The order of the low levels of LiH₃⁴⁺ (line with spacings R, 3R/2 and R, R = 1.5 bohr)

Two electrons move in the continuum around fixed nuclei: H(1), Li, H(2) and H(3) lie on a line in that order, with spacings R, 3R/2 and R, where R = 1.5. In atomic units Ĥ = h₁ + h₂ + 1/r₁₂, with h = −∇²/2 − 1/r_H(1) − 3/r_Li − 1/r_H(2) − 1/r_H(3). Energies omit the nuclear repulsion, 1/1.5 + 3/1.5 + 3/2.25 + 1/3.75 + 3/3.75 + 1/5.25 ≈ 5.257. The point group is C∞v, of whose rotations about the z axis only multiples of 45° are used to sort the states. Levels are numbered 1¹Σ⁺, 2¹Σ⁺, … in each sector. How much of their order can be proved?

Bounds are rounded outwards (lower ones down, upper ones up). Gaps come from the printed numbers.

The states of h below −1.1 are counted by the eigenvalues above 1 of its Birman–Schwinger kernel. Expanding that in 1540 Sturmians, with a bound on the rest, shows that eigenvalue number 19 is at most 0.956, so there are only 18: 8×σ + 4×π + δ. Gaussian orbitals |i⟩ approximate those, and 7×σ + 3×π + δ more allow for correlation. Bounds on their residuals prove h ≥ Σ eᵢ|i⟩⟨i| − 1.1(1 − P), where P projects on all 33. These are the main ones used below, with their radius about the centre of charge, their mean inverse distance from each kind of centre (which shows where they sit) and their e:

orbital | √⟨r²⟩ | ⟨1/r_H(1)⟩ | ⟨1/r_Li⟩ | ⟨1/r_H(2)⟩ | ⟨1/r_H(3)⟩ | e
1σ | 0.956 | 0.67 | 3.00 | 0.44 | 0.27 | −5.881
2σ | 1.81 | 0.72 | 0.69 | 0.80 | 0.41 | −2.802
3σ | 2.17 | 0.89 | 0.74 | 0.65 | 0.39 | −2.618
1π | 1.75 | 0.54 | 0.83 | 0.41 | 0.26 | −2.309
4σ | 2.4 | 0.32 | 0.62 | 0.66 | 0.77 | −2.097
5σ | 2.7 | 0.47 | 0.46 | 0.56 | 0.52 | −1.656
2π | 2.5 | 0.37 | 0.44 | 0.52 | 0.38 | −1.614

Without repulsion a configuration has its bare energy, the sum of its e. A state with an electron outside P is only known to lie above −5.881 − 1.1 = −6.981, a ceiling on every bound from these orbitals. Bazley's projection restores part of the repulsion: by Cauchy–Schwarz, 1/r₁₂ is at least the operator that is (Q r₁₂ Q)⁻¹ on a set Q of configurations and 0 elsewhere, so that replacement lowers every level. Here Q holds all 1089 products, and the true Ĥ in the same space gives upper bounds (35 s). Each gap is relative to the level's distance below the one-electron ion at −5.880.

level | leading configuration (uncertified) | its bare energy | lower | upper | gap
1¹Σ⁺ | (1σ)² 96% | −5.881 − 5.881 = −11.762 | −10.174 | −10.033 | 3.4%
1³Σ⁺ | 1σ 2σ 74% | −5.881 − 2.802 = −8.683 | −8.150 | −8.145 | 0.22%
2¹Σ⁺ | 1σ 2σ 70% | −5.881 − 2.802 = −8.683 | −8.130 | −8.121 | 0.40%
2³Σ⁺ | 1σ 3σ 75% | −5.881 − 2.618 = −8.499 | −7.894 | −7.882 | 0.60%
3¹Σ⁺ | 1σ 3σ 67% | −5.881 − 2.618 = −8.499 | −7.805 | −7.772 | 1.7%
1³Π | 1σ 1π 93% | −5.881 − 2.309 = −8.190 | −7.517 | −7.504 | 0.80%
3³Σ⁺ | 1σ 4σ 88% | −5.881 − 2.097 = −7.978 | −7.512 | −7.504 | 0.49%
1¹Π | 1σ 1π 88% | −5.881 − 2.309 = −8.190 | −7.463 | −7.440 | 1.5%
4¹Σ⁺ | 1σ 4σ 76% | −5.881 − 2.097 = −7.978 | −7.456 | −7.431 | 1.6%
4³Σ⁺ | 1σ 5σ 91% | −5.881 − 1.656 = −7.537 | −7.120 | −7.105 | 1.2%
5¹Σ⁺ | 1σ 5σ 87% | −5.881 − 1.656 = −7.537 | −7.113 | −7.096 | 1.4%
2³Π | 1σ 2π 93% | −5.881 − 1.614 = −7.495 | −7.093 | −7.074 | 1.6%
2¹Π | 1σ 2π 90% | −5.881 − 1.614 = −7.495 | −7.085 | −7.062 | 1.9%

The same calculation puts every other level at −6.981 or above, so exactly 5·1 + 2·2 + 4·3 + 2·6 = 33 states lie lower, counting each level's spin and spatial degeneracy. The proved order is 1¹Σ⁺ < 1³Σ⁺ < 2¹Σ⁺ < 2³Σ⁺ < 3¹Σ⁺ < {1³Π, 3³Σ⁺} < {1¹Π, 4¹Σ⁺} < {4³Σ⁺, 5¹Σ⁺} < {2³Π, 2¹Π}, with overlapping enclosures in braces. Repulsion puts 3³Σ⁺ below 1¹Π, although 1σ 4σ starts 0.212 above 1σ 1π.

Separate Temple–Lehmann bounds with correlated Gaussians narrow 1¹Σ⁺ to [−10.04381219, −10.04380554], 1³Σ⁺ to [−8.146537, −8.145852] and 1³Π to [−7.508305, −7.507559].

Where one configuration makes up at least half of both a triplet and a singlet of the same symmetry, the best of these enclosures test Hund's rule. The means are those of the pure configuration in each spin:

configuration | levels | ⟨r₁₂⟩ | ⟨1/r₁₂⟩ | singlet − triplet | lower level
1σ 2σ | 1³Σ⁺, 2¹Σ⁺ | 1.89, 1.81 | 0.636, 0.722 | [0.015852, 0.025537] | triplet
1σ 3σ | 2³Σ⁺, 3¹Σ⁺ | 2.02, 1.98 | 0.587, 0.711 | [0.077, 0.122] | triplet
1σ 1π | 1³Π, 1¹Π | 1.62, 1.51 | 0.740, 0.869 | [0.044559, 0.068305] | triplet
1σ 4σ | 3³Σ⁺, 4¹Σ⁺ | 2.64, 2.61 | 0.495, 0.590 | [0.048, 0.081] | triplet
1σ 5σ | 4³Σ⁺, 5¹Σ⁺ | 2.75, 2.75 | 0.448, 0.461 | [−0.008, 0.024] | undecided
1σ 2π | 2³Π, 2¹Π | 2.68, 2.67 | 0.437, 0.447 | [−0.011, 0.031] | undecided